Stability against breakup of charges (+4, −1, −1, −2) of masses (∞, 5, 1, 1)

Four point charges move in continuous three-dimensional space, with H = Σ pᵢ²/2mᵢ + Σᵢ<ⱼ qᵢqⱼ/rᵢⱼ and ħ = 1. Particles 1 to 4 have charges +4, −1, −1, −2 and masses ∞, 5, 1, 1. E is the bottom of the spectrum. Labels such as 12 name groups of particles. Is there a bound state, and by how much?

All bounds are rounded outwards (lower ones down, upper ones up). Percentages come from the printed numbers and, except the first trial function's, are rounded down.

By the HVZ theorem the continuum starts at the lowest breakup into two fragments. A trial energy proves binding only against lower bounds on those. A fragment with no attraction counts as 0, and a pair with attraction −g/r and ν = 1/mᵢ + 1/mⱼ has −g²/(2ν). Triples are bounded below by a verified local energy (Barta) or by their pairs. Upper bounds come from Gaussians or from their own breakups. Rounded outwards:
12: g = 4, ν = 0.2, energy −40
13: g = 4, ν = 1, energy −8
14: g = 8, ν = 1, energy −32
123: [−44.690, −44.613], at least 11% below its pair 12
124: [−59.593, −59.480], at least 48% below its pair 12
134: [−34.548, −34.478], at least 7.7% below its pair 14

The breakups are:
fragments | their charges | energy
124 + 3 | +1, −1 | [−59.593, −59.480]
123 + 4 | +2, −2 | [−44.690, −44.613]
12 + 34 | +3, −3 | −40
134 + 2 | +1, −1 | [−34.548, −34.478]
14 + 23 | +2, −2 | −32
13 + 24 | +3, −3 | −8
234 + 1 | −4, +4 | 0
The lowest is 124 + 3. If the lowest breakup has oppositely charged fragments, their 1/r tail binds them. Here every breakup is of that type. So the system is bound whatever a trial function gives.

A first trial function is exp(−Σ aᵢⱼrᵢⱼ²), with a₁₂ = 110, a₁₃ = 0.34, a₁₄ = 11 and the rest zero. Its kinetic energy is (3/2)Σaν ≈ (3/2)(110 × 0.2 + 0.34 × 1 + 11 × 1) ≈ 50.0. Each ⟨1/r⟩ is √(8/(πΩ)), where Ω is the pair's resistance in a network of conductances aᵢⱼ: Ω₁₂ = 0.009091, Ω₁₃ = 2.941, Ω₁₄ = 0.09091, Ω₂₃ = 2.950, Ω₂₄ = 0.1000, Ω₃₄ = 3.032. The potential energy is −4 × 16.74 − 4 × 0.9305 − 8 × 5.293 + 0.9291 + 2 × 5.046 + 2 × 0.9164 ≈ −100.2. The total, about −50.2, is 16% short of −59.593.

Sums of such Gaussians, with every aᵢⱼ locally optimized as a random search adds terms, under a growing cap on their widths, give in ball arithmetic the upper bounds U. Margins are relative, and rounded down.
Gaussians | U | margin below −59.593 | below −59.480 (no proof) | seconds
1 | −50.1 | −16.0% | −15.8% | 0.03
3 | −57.7 | −3.18% | −3.00% | 0.08
8 | −59.6 | 0.0117% | 0.201% | 0.3
20 | −60.019 | 0.714% | 0.906% | 0.9
60 | −60.132 | 0.904% | 1.09% | 2.8
200 | −60.142 | 0.921% | 1.11% | 12
With one Gaussian, this search's gain over the function above is lost in the rounding.

U first passes −59.593 with eight Gaussians. The system is bound, by at least 0.549. A separate splitting of H into triples gives E ≥ −60.39, so the binding energy is at most 0.910.

In the last trial state (⟨1/r⟩ is rounded so as to raise the energy, and ⟨r⟩ is uncertified):
pairs | qᵢqⱼ | ⟨1/r⟩ | ⟨r⟩ | ⟨r⟩ of the pair alone
12 | −4 | 19.399 | 0.0782 | 0.0750
13 | −4 | 1.4102 | 1.15 | 0.375
14 | −8 | 6.5154 | 0.235 | 0.188
23 | +1 | 1.3850 | 1.16 | –
24 | +2 | 5.5839 | 0.254 | –
34 | +2 | 1.2628 | 1.19 | –